N-representability conditions along a potential curve: starting from 5 electrons in 5 orbitals of the radical C=B[SiH2] with its C–B bond stretched to 1.60 Å

We compare three geometries.
A. The radical CH₄BSi (SMILES C=B[SiH2]), with its C–B bond stretched from 1.40 to 1.60 Å. Its heavy atoms lie along z. Bond lengths in Å: B–Si 1.85.
B. The radical CH₄BSi, with its C–B bond stretched from 1.40 to 1.80 Å. Its heavy atoms lie along z. Bond lengths in Å: B–Si 1.85.
C. The radical CH₄BSi, with its C–B bond stretched from 1.40 to 2.45 Å. Its heavy atoms lie along z. Bond lengths in Å: B–Si 1.85.

We keep 5 electrons in 5 localized ROHF/cc-pVDZ orbitals of the doublet, and freeze the other 24. Filled in the mean field: 1 = σ(C–B), 2 = πy(C–B). Half filled: 3 = πx(B–Si). Empty: 4 = πy*(C–B), 5 = σ*(C–B).

H = Σ h_pq E_pq + ½ Σ (pq|rs)(E_pq E_rs − δ_qr E_ps), where E_pq = a_p†a_q + b_p†b_q, and a and b annihilate up and down electrons. Our bounds are for this finite model, defined by these rounded integrals, with h_pq = h_qp, (pq|rs) = (qp|rs) = (rs|pq) and all others zero. All energies are in millihartree. H leaves out the nuclear repulsion and the frozen electrons' energy, which change with the geometry, so only the gaps can be compared between geometries. Each integral is given at A/B/C.
h11 = −2351/−2162/−1803, h22 = −1699/−1599/−1379, h33 = −1198/−1189/−1162, h44 = −1563/−1519/−1412, h55 = −1480/−1529/−1507, h15 = −64/−48/−8, h24 = −43/−34/−31
(11|11) = 642/590/517, (11|22) = 433/403/315, (11|33) = 226/221/189, (11|44) = 452/427/407, (11|55) = 593/559/452, (22|22) = 378/356/313, (22|33) = 216/214/238, (22|44) = 398/381/313, (22|55) = 425/403/345, (33|33) = 335/335/333, (33|44) = 234/231/187, (33|55) = 234/232/239, (44|44) = 444/429/435, (44|55) = 464/446/375, (55|55) = 592/571/502
(12|12) = 54/46/27, (13|13) = 4/4/3, (14|14) = 24/23/34, (15|15) = 133/138/129, (23|23) = 3/4/7, (24|24) = 120/124/117, (25|25) = 25/23/20, (34|34) = 4/4/3, (35|35) = 5/5/6, (45|45) = 40/37/24
(11|15) = 45/39/81, (11|24) = 33/31/70, (22|15) = 25/22/−18, (22|24) = 29/27/−26, (33|15) = −34/−40/−45, (33|24) = −50/−55/−66, (44|15) = 20/18/73, (44|24) = 21/21/85, (55|15) = 44/37/−18, (55|24) = 30/28/−9
(12|14) = 3/2/18, (12|25) = −2/−1/−6, (12|45) = 42/37/23, (13|35) = −4/−4/−3, (14|25) = 24/22/15, (14|45) = 0/−1/16, (15|24) = 96/100/93, (23|34) = −3/−3/−4, (25|45) = −3/−3/−5

We want one set of conditions that bounds the energy E of the lowest doublet well at all three geometries. Which are needed where? The variational 2-RDM (two-electron reduced density matrix) lower bound, or bootstrap, is a semidefinite program. Its unknowns are the one- and two-body moments (expectation values), and it minimizes ⟨H⟩ under conditions that the true state meets. The moments that it finds, the minimizer, need not be those of any state. They can be taken real, and averaged over spin rotations and the changes of orbitals' signs that leave H unchanged. For an open shell, averaging over rotations makes the program smaller but the bound weaker. We start with the sum rules ⟨N⟩ = 5, ⟨E_pq N⟩ = 5⟨E_pq⟩ and ⟨S²⟩ = ¾, and with ⟨O†O⟩ ≥ 0 for every O that removes two electrons (the P condition), adds two (Q) or moves one (G). At each step we try further conditions, going on to larger ones, up to a limit, if none gains much. We shortlist them by their results, and from that list keep the cheapest that lowers the largest gap at least half as much as the best.

For orbital 1, say, α1 = a1†a1, β1 = b1†b1, α1′ = 1 − α1, n1 = E11, m1 = 2 − n1, q1 = n1 − 1, S1 is its spin, and z1, s1 and d1 project on zero, single and double occupation. Numbers are computed in floating point unless they are called proved. Proved bounds are rounded outwards. Unproved energies and gains can be off by 1 in their last digit, as we round them so that they add up. Working uses the printed numbers, an expectation value given without working uses the unrounded moments, and a 0 may be a small number rounded.

The upper bounds come from trial states. Their main configurations are given as the number of electrons in each orbital, with their weights rounded down.
At A, the lowest doublet eigenvector is at −5829.513, with 22100 94.4%, 20120 3.7%, 11111 1.1%, 02102 0.45%, 21110 0.08%, 00122 0.05%.
At B, the lowest doublet eigenvector is at −5449.729, with 22100 91.7%, 20120 5.3%, 11111 1.7%, 02102 0.78%, 21110 0.16%, 00122 0.13%.
At C, the lowest doublet eigenvector is at −4761.901, with 22100 64.6%, 20120 11.7%, 21110 11.4%, 11111 6.1%, 12101 2.2%, 02102 1.7%.

Step 1. P, Q and G leave gaps of 2.614, 3.819 and 9.318.

We look at A. We show a few of the moments, rounded, in units of 10⁻⁴. We mostly pick ones that differ a lot from the trial state's, or that a test below depends on.
moment | meaning | trial state | minimizer
d5 | σ*(C–B) doubly occupied | 54 | 68
S2·S3 | spin correlation of πy(C–B) and πx(B–Si) | −6 | −122
S3·S4 | spin correlation of πx(B–Si) and πy*(C–B) | −2 | 55
S3·S5 | spin correlation of πx(B–Si) and σ*(C–B) | 0 | 56
S4·S5 | spin correlation of πy*(C–B) and σ*(C–B) | −61 | −100
E51² | a pair from σ(C–B) to σ*(C–B) | −1405 | −1493
E41E52 | electrons from σ(C–B) to πy*(C–B) and from πy(C–B) to σ*(C–B) | −56 | −263
Against the trial state, the minimizer changes the terms of H that move no electrons by +3.68. Among the others, it saves most on moving two electrons from σ(C–B) and πy(C–B) to πy*(C–B) and σ*(C–B) (−2.85), then a pair from σ(C–B) to σ*(C–B) (−1.18), then an electron from πy(C–B) to πy*(C–B) (−0.98).

To find the numbered tests, we scan thousands of simple inequalities at the minimizer, and pick a few that it breaks, favouring short ones with a large estimated gain.

(1) The spin of σ*(C–B) can't pair fully with σ(C–B) and πy*(C–B) at once. They have spin j ≤ 1, and its product with a spin ½ is at least −(j + 1)/2. So S5·(S1 + S4) ≥ −s5.
⟨s5 + S1·S5 + S4·S5⟩ = 105 + (−58) + (−100) = −53, which is impossible. The trial state gives 1.1.

We look at B.
moment | meaning | trial state | minimizer
d5 | σ*(C–B) doubly occupied | 96 | 126
S2·S3 | spin correlation of πy(C–B) and πx(B–Si) | −11 | −100
S2·S5 | spin correlation of πy(C–B) and σ*(C–B) | 42 | 55
S3·S5 | spin correlation of πx(B–Si) and σ*(C–B) | −1 | 91
E41E52 | electrons from σ(C–B) to πy*(C–B) and from πy(C–B) to σ*(C–B) | −193 | −354
Against the trial state, the minimizer changes the terms of H that move no electrons by +4.97. Among the others, it saves most on moving two electrons from σ(C–B) and πy(C–B) to πy*(C–B) and σ*(C–B) (−3.74), then a pair from σ(C–B) to σ*(C–B) (−2.30), then an electron from πy(C–B) to πy*(C–B) (−1.31).

(2) The spin of πy(C–B) can couple to σ*(C–B) only while that holds one electron, and S2·S5 is −¾ in a singlet and ¼ in a triplet. So S2·S5 ≤ ¼ s5.
⟨¼ s5 − S2·S5⟩ = ¼(144) − 55 = −19, which is impossible. The trial state gives 1.4.

We look at C.
moment | meaning | trial state | minimizer
z1 | σ(C–B) empty | 299 | 398
m1n5 | holes in σ(C–B) times electrons in σ*(C–B) | 2083 | 2311
S1·S3 | spin correlation of σ(C–B) and πx(B–Si) | −165 | 78
S3·S4 | spin correlation of πx(B–Si) and πy*(C–B) | −710 | −1344
E51E42 | electrons from σ(C–B) to σ*(C–B) and from πy(C–B) to πy*(C–B) | −2505 | −3568
Against the trial state, the minimizer changes the terms of H that move no electrons by −5.91. Among the others, it saves most on moving two electrons from σ(C–B) and πy(C–B) to πy*(C–B) and σ*(C–B) (−17.77).

(3) An odd number of electrons in σ(C–B), πy(C–B) and σ*(C–B) leaves a net spin. With Y = m1 − m2 − n5 + 1 and T = S1 + S2 + S5, Y + 2Tz is odd, so its square is at least 1, and averaging over rotations gives 3Y² + 4T² ≥ 3.
⟨Y²⟩ = ⟨1 + 3 m1 − m2 − n5 + 2 z1 + 2 z2 + 2 d5 − 2 m1m2 − 2 m1n5 + 2 m2n5⟩ = 10000 + 3(1524) − 4363 − 1532 + 2(398) + 2(1158) + 2(388) − 2(1263) − 2(2311) + 2(1099) = 7615
⟨T²⟩ = ⟨¾ s1 + ¾ s2 + ¾ s5 + 2 S1·S2 + 2 S1·S5 + 2 S2·S5⟩ = ¾(729) + ¾(2048) + ¾(755) + 2(−468) + 2(−478) + 2(204) = 1165
⟨3Y² + 4T² − 3⟩ = 3(7615) + 4(1165) − 30000 = −2495, which is impossible. The trial state gives 507. Mixing in 2495/3002 ≈ 83% of the trial state would repair it, so alone it can close at most that much of the gap.

(4) W = 3 S1·S5 + 2 S1·S2 vanishes unless σ(C–B) has an unpaired electron. If only orbital 5 has one too, W ≥ −9/4, and if only 2 has, W ≥ −3/2. If both have, W is 5/4 in the quartet and −5/4 ± ½√7 in the doublets. So, rounding down, W ≥ −(21/8) s1.
⟨(21/8) s1 + 3 S1·S5 + 2 S1·S2⟩ = (21/8)(729) + 3(−478) + 2(−468) ≈ −456, which is impossible. The trial state gives 474.

Erdahl's T1 condition is ⟨O†O + OO†⟩ ≥ 0 for any sum O of products of three annihilators. The three-body terms cancel. T2 is like T1, but for products of a creator followed by two annihilators. Braces limit O to some orbitals. Three sets in braces give the orbitals for each of O's three factors. Doublet or quartet limits O to that spin.
A condition's cost is its number of Lagrange multipliers: one for an equation or inequality, and r(r + 1)/2 for each spin block with r rows, which makes 1000 for P, Q and G. Its gain is the rise in the bound when we add it and solve again.
To search for good orbitals for a type of condition, we estimate the gains of many choices at one geometry, solve with up to three of the most promising, and list the best at that geometry. Other candidates may just take the orbitals of a numbered test. In all we solve with 15 conditions, and list 9.
condition | cost | gain at A | gain at B | gain at C | largest gap
(1) alone | 1 | 0.457 | 0.493 | 0.403 | 8.915
(3) alone | 1 | 0.002 | 0.009 | 0.606 | 8.712
(2) for every choice of orbitals | 20 | 0.128 | 0.190 | 0.343 | 8.975
T1 on {1,4,5} | 37 | 0.281 | 0.398 | 1.614 | 7.704
quartet T2 on {1,4,5} | 45 | 0.594 | 0.626 | 0.975 | 8.343
quartet T2 on {1,2,5} | 45 | 0.585 | 0.805 | 1.605 | 7.713
doublet T1 on {1,2}{1,2}{1,4,5} | 55 | 0.768 | 1.064 | 0.724 | 8.594
(4) for every choice of orbitals | 60 | 0.570 | 0.704 | 0.816 | 8.502
doublet T1 on {1}{2,5}{3,4,5} | 66 | 0.188 | 0.294 | 1.363 | 7.955
We keep T1 on {1,4,5}, and the gaps become 2.333, 3.421 and 7.704.

Step 2. The largest gap is at C.
moment | meaning | trial state | minimizer
m1n4 | holes in σ(C–B) times electrons in πy*(C–B) | 1160 | 993
m1n5 | holes in σ(C–B) times electrons in σ*(C–B) | 2083 | 2287
S3·S4 | spin correlation of πx(B–Si) and πy*(C–B) | −710 | −1363
S3·S5 | spin correlation of πx(B–Si) and σ*(C–B) | 120 | 386
E51E42 | electrons from σ(C–B) to σ*(C–B) and from πy(C–B) to πy*(C–B) | −2505 | −3321

(5) An odd number of electrons in σ(C–B), πy*(C–B) and σ*(C–B) leaves a net spin. With Y = m1 + n4 − n5 − 1 and T = S1 + S4 + S5, Y + 2Tz is odd, so 3Y² + 4T² ≥ 3.
⟨Y²⟩ = ⟨1 − m1 − n4 + 3 n5 + 2 z1 + 2 d4 + 2 d5 + 2 m1n4 − 2 m1n5 − 2 n4n5⟩ = 10000 − 1491 − 4320 + 3(1581) + 2(363) + 2(1271) + 2(409) + 2(993) − 2(2287) − 2(1200) = 8030
⟨T²⟩ = ⟨¾ s1 + ¾ s4 + ¾ s5 + 2 S1·S4 + 2 S1·S5 + 2 S4·S5⟩ = ¾(765) + ¾(1779) + ¾(762) + 2(170) + 2(−481) + 2(−366) = 1125.5
⟨3Y² + 4T² − 3⟩ = 3(8030) + 4(1125.5) − 30000 = −1408, which is impossible. The trial state gives 473. So alone it can close at most 1408/1881 ≈ 75% of the gap.

(6) The spin of πx(B–Si) can couple to σ*(C–B) only while that holds one electron. So S3·S5 ≤ ¼ s5.
⟨¼ s5 − S3·S5⟩ = ¼(762) − 386 = −195.5, which is impossible. The trial state gives 107.

We can ask that a few orbitals have a positive reduced density matrix, with only the electron numbers and spins that the other orbitals can complete. Its higher moments are new unknowns, shared with any other condition on those orbitals.
We solve with 28 conditions, and list 12. From a long list like this one we also drop some at random, but never the best of all at that geometry.
condition | cost | gain at A | gain at B | gain at C | largest gap
(5) alone | 1 | 0.244 | 0.255 | 0.431 | 7.273
density matrix of {3,5} | 15 | 0.016 | 0.014 | 0.260 | 7.444
(6) for every choice of orbitals | 20 | 0.347 | 0.417 | 0.395 | 7.309
(5) for every choice of orbitals | 30 | 0.244 | 0.255 | 0.431 | 7.273
T1 on {1,2,5} | 37 | 0.501 | 0.535 | 0.782 | 6.922
T1 on {2,3,4} | 37 | 0.313 | 0.404 | 1.115 | 6.589
quartet T2 on {1,2,5} | 45 | 0.627 | 0.850 | 0.783 | 6.921
T2 on {4,5}†{1}{4,5} | 46 | 0.655 | 0.709 | 0.528 | 7.176
doublet T1 on {5}{1,3}{1,2,4} | 66 | 0.268 | 0.323 | 0.647 | 7.057
T1 on {1,2,4,5} | 220 | 1.609 | 2.211 | 3.439 | 4.265
T1 on {1,5}{2,4}{3,4,5} | 246 | 0.912 | 1.177 | 2.291 | 5.413
doublet T1 on {1,5}{2,4}{1,3,4,5} | 253 | 0.695 | 1.050 | 2.738 | 4.966
We keep T1 on {1,2,4,5}, and the gaps become 0.724, 1.210 and 4.265.

Step 3. The largest gap is at C.
moment | meaning | trial state | minimizer
z2 | πy(C–B) empty | 1327 | 1361
S2·S3 | spin correlation of πy(C–B) and πx(B–Si) | 380 | 606
S3·S5 | spin correlation of πx(B–Si) and σ*(C–B) | 120 | 358
E32E43 | electrons from πy(C–B) to πx(B–Si) and from πx(B–Si) to πy*(C–B) | 1734 | 3011
E51E42 | electrons from σ(C–B) to σ*(C–B) and from πy(C–B) to πy*(C–B) | −2505 | −2881

(7) The spin of πx(B–Si) can couple to πy(C–B) only while that holds one electron. So S2·S3 ≤ ¼ s2.
⟨¼ s2 − S2·S3⟩ = ¼(1670) − 606 = −188.5, which is impossible. The trial state gives 69.

(8) This tests the amplitude for moving an electron from πy(C–B) to πy*(C–B) with the T2 operators u = b4†a2a4, v = b5†a2a5 and w = b3†a3a4, writing (u,v) for ⟨u†v + vu†⟩.
(u,u) = ⟨α2α4β4′ + α2′α4′β4⟩ = ⟨½ n4 − d4 + ⅔ S2·S4⟩ = ½(4342) − 1344 + ⅔(−809) ≈ 288
(v,v) = ⟨α2α5β5′ + α2′α5′β5⟩ = ⟨½ n5 − d5 + ⅔ S2·S5⟩ = ½(1568) − 314 + ⅔(136) ≈ 561
(w,w) = ⟨α3β3′α4 + α3′β3α4′⟩ = ⟨½ s3 + ⅔ S3·S4⟩ = ½(9946) + ⅔(−972) = 4325
(u,v) = ⟨−a4†b5†b4a5⟩ = ⟨⅔ S4·S5⟩ = ⅔(−432) = −288
(u,w) = ⟨−a3†b4†b3a2⟩ = ⟨−⅙ E42 − ⅙ E42q3 − ⅓ E32E43⟩ = −⅙(2184) − ⅙(23) − ⅓(3011) = −1371.5
(v,w) = 0
For O = 4u + 2v + w, (O,O) = 16(288) + 4(561) + 4325 + 16(−288) + 8(−1371.5) + 4(0) = −4403, which is impossible. The trial state gives 1642.

We solve with 12 conditions, and list 6.
condition | cost | gain at A | gain at B | gain at C | largest gap
(8) with any coefficients | 6 | 0.073 | 0.173 | 1.079 | 3.186
density matrix of {2,3} | 15 | 0.014 | 0.000 | 0.220 | 4.045
(7) for every choice of orbitals | 20 | 0.023 | 0.007 | 0.398 | 3.867
T2 on {2,3} | 39 | 0.014 | 0.000 | 0.029 | 4.236
quartet T2 on {2,3,4} | 45 | 0.018 | 0.000 | 0.758 | 3.507
doublet T1 on {3}{1,4}{2,4,5} | 66 | 0.097 | 0.098 | 1.551 | 2.714
We keep (8) with any coefficients, and the gaps become 0.651, 1.037 and 3.186.

Step 4. The largest gap is at C.
moment | meaning | trial state | minimizer
S1·S2 | spin correlation of σ(C–B) and πy(C–B) | −395 | −444
S1·S3 | spin correlation of σ(C–B) and πx(B–Si) | −165 | −835
S2·S3 | spin correlation of πy(C–B) and πx(B–Si) | 380 | 831
E51 | an electron from σ(C–B) to σ*(C–B) | −2330 | −2322
E51E42 | electrons from σ(C–B) to σ*(C–B) and from πy(C–B) to πy*(C–B) | −2505 | −2884

(9) The spin of σ(C–B) can't pair fully with πy(C–B), πx(B–Si) and σ*(C–B) at once. They have spin j ≤ 3/2. So S1·(S2 + S3 + S5) ≥ −(5/4) s1.
⟨(5/4) s1 + S1·S2 + S1·S3 + S1·S5⟩ = (5/4)(961) + (−444) + (−835) + (−413) ≈ −491, which is impossible. The trial state gives 202. So alone it can close at most 491/693 ≈ 71% of the gap.

T2′ extends T2 by letting each of its two squares add its own single annihilators, on any of the same orbitals, to O.
We solve with 27 conditions, and list 11.
condition | cost | gain at A | gain at B | gain at C | largest gap
(9) alone | 1 | 0.000 | 0.002 | 0.087 | 3.099
(9) for every choice of orbitals | 20 | 0.039 | 0.003 | 0.101 | 3.085
density matrix of {3,4,5} | 103 | 0.042 | 0.014 | 0.068 | 3.118
T1 on {2,3,4,5} | 220 | 0.035 | 0.002 | 0.312 | 2.874
density matrices of {1,2,3}, {1,3,5}, {2,3,4} and {2,3,5} | 412 | 0.060 | 0.021 | 0.764 | 2.422
T2′ on {2,3,4} | 606 | 0.035 | 0.002 | 0.293 | 2.893
density matrix of {2,3,4,5} | 750 | 0.195 | 0.189 | 0.979 | 2.207
all of T1 | 875 | 0.106 | 0.072 | 0.980 | 2.206
quartet T2 | 1275 | 0.195 | 0.213 | 1.217 | 1.969
T2′ on {1,2,3,4}†{2,3}{1,2,4} | 1588 | 0.048 | 0.006 | 0.413 | 2.773
T2 on {2,3,4,5} | 2380 | 0.055 | 0.017 | 0.556 | 2.630
We keep the density matrices of {1,2,3}, {1,3,5}, {2,3,4} and {2,3,5}, and the gaps become 0.591, 1.016 and 2.422.

Step 5. The largest gap is at C.
moment | meaning | trial state | minimizer
S1·S2 | spin correlation of σ(C–B) and πy(C–B) | −395 | −447
S1·S3 | spin correlation of σ(C–B) and πx(B–Si) | −165 | −225
S3·S5 | spin correlation of πx(B–Si) and σ*(C–B) | 120 | 204
E51 | an electron from σ(C–B) to σ*(C–B) | −2330 | −2317
E51E42 | electrons from σ(C–B) to σ*(C–B) and from πy(C–B) to πy*(C–B) | −2505 | −2883

We solve with 6 conditions, and list 5.
condition | cost | gain at A | gain at B | gain at C | largest gap
density matrix of {1,2,4,5} | 750 | 0.557 | 0.947 | 1.664 | 0.758
doublet T1 | 820 | 0.046 | 0.051 | 0.222 | 2.200
quartet T2 | 1275 | 0.139 | 0.197 | 0.513 | 1.909
T2 on {1,2,4,5}†{3,4}{1,2,3,5} | 2236 | 0.131 | 0.189 | 0.512 | 1.910
all of T2 | 9150 | 0.311 | 0.482 | 0.849 | 1.573
We keep the density matrix of {1,2,4,5}, and the gaps become 0.034, 0.069 and 0.758.

The non-parallelity error, the largest gap less the smallest, has gone from 6.704 to 0.724. For comparison, P, Q and G would leave 0.550, 0.968 and 2.206 with all of T1 at a cost of 875, or 0.089, 0.224 and 0.890 with all of T2′ at a cost of 10455.

For the member of the multiplet with Sz = S, which S₊ annihilates, instead of the average over rotations, P, Q and G alone would cost 2795 and leave an energy gap of 1.526 at A, 2.411 at B and 5.472 at C.

For the conditions that we kept, the Lagrange multipliers write H as a constant plus terms with nonnegative expectation values (a sum-of-squares certificate, too long to print). Rounding them and the trial states, checking in exact arithmetic and rounding the result outwards proves −5829.548 ≤ E(A) ≤ −5829.513, −5449.798 ≤ E(B) ≤ −5449.728 and −4762.660 ≤ E(C) ≤ −4761.901.
Evaluating the certificate in the trial state shows where the remaining gap at C is, rounded so as to add up: 0.149 in G, 0.002 in T1 on {1,2,4,5}, 0.002 in (8) with any coefficients, 0.549 in the density matrices of {1,2,3}, {1,3,5}, {2,3,4} and {2,3,5} and 0.056 in the density matrix of {1,2,4,5}. The other conditions have under 0.001 each.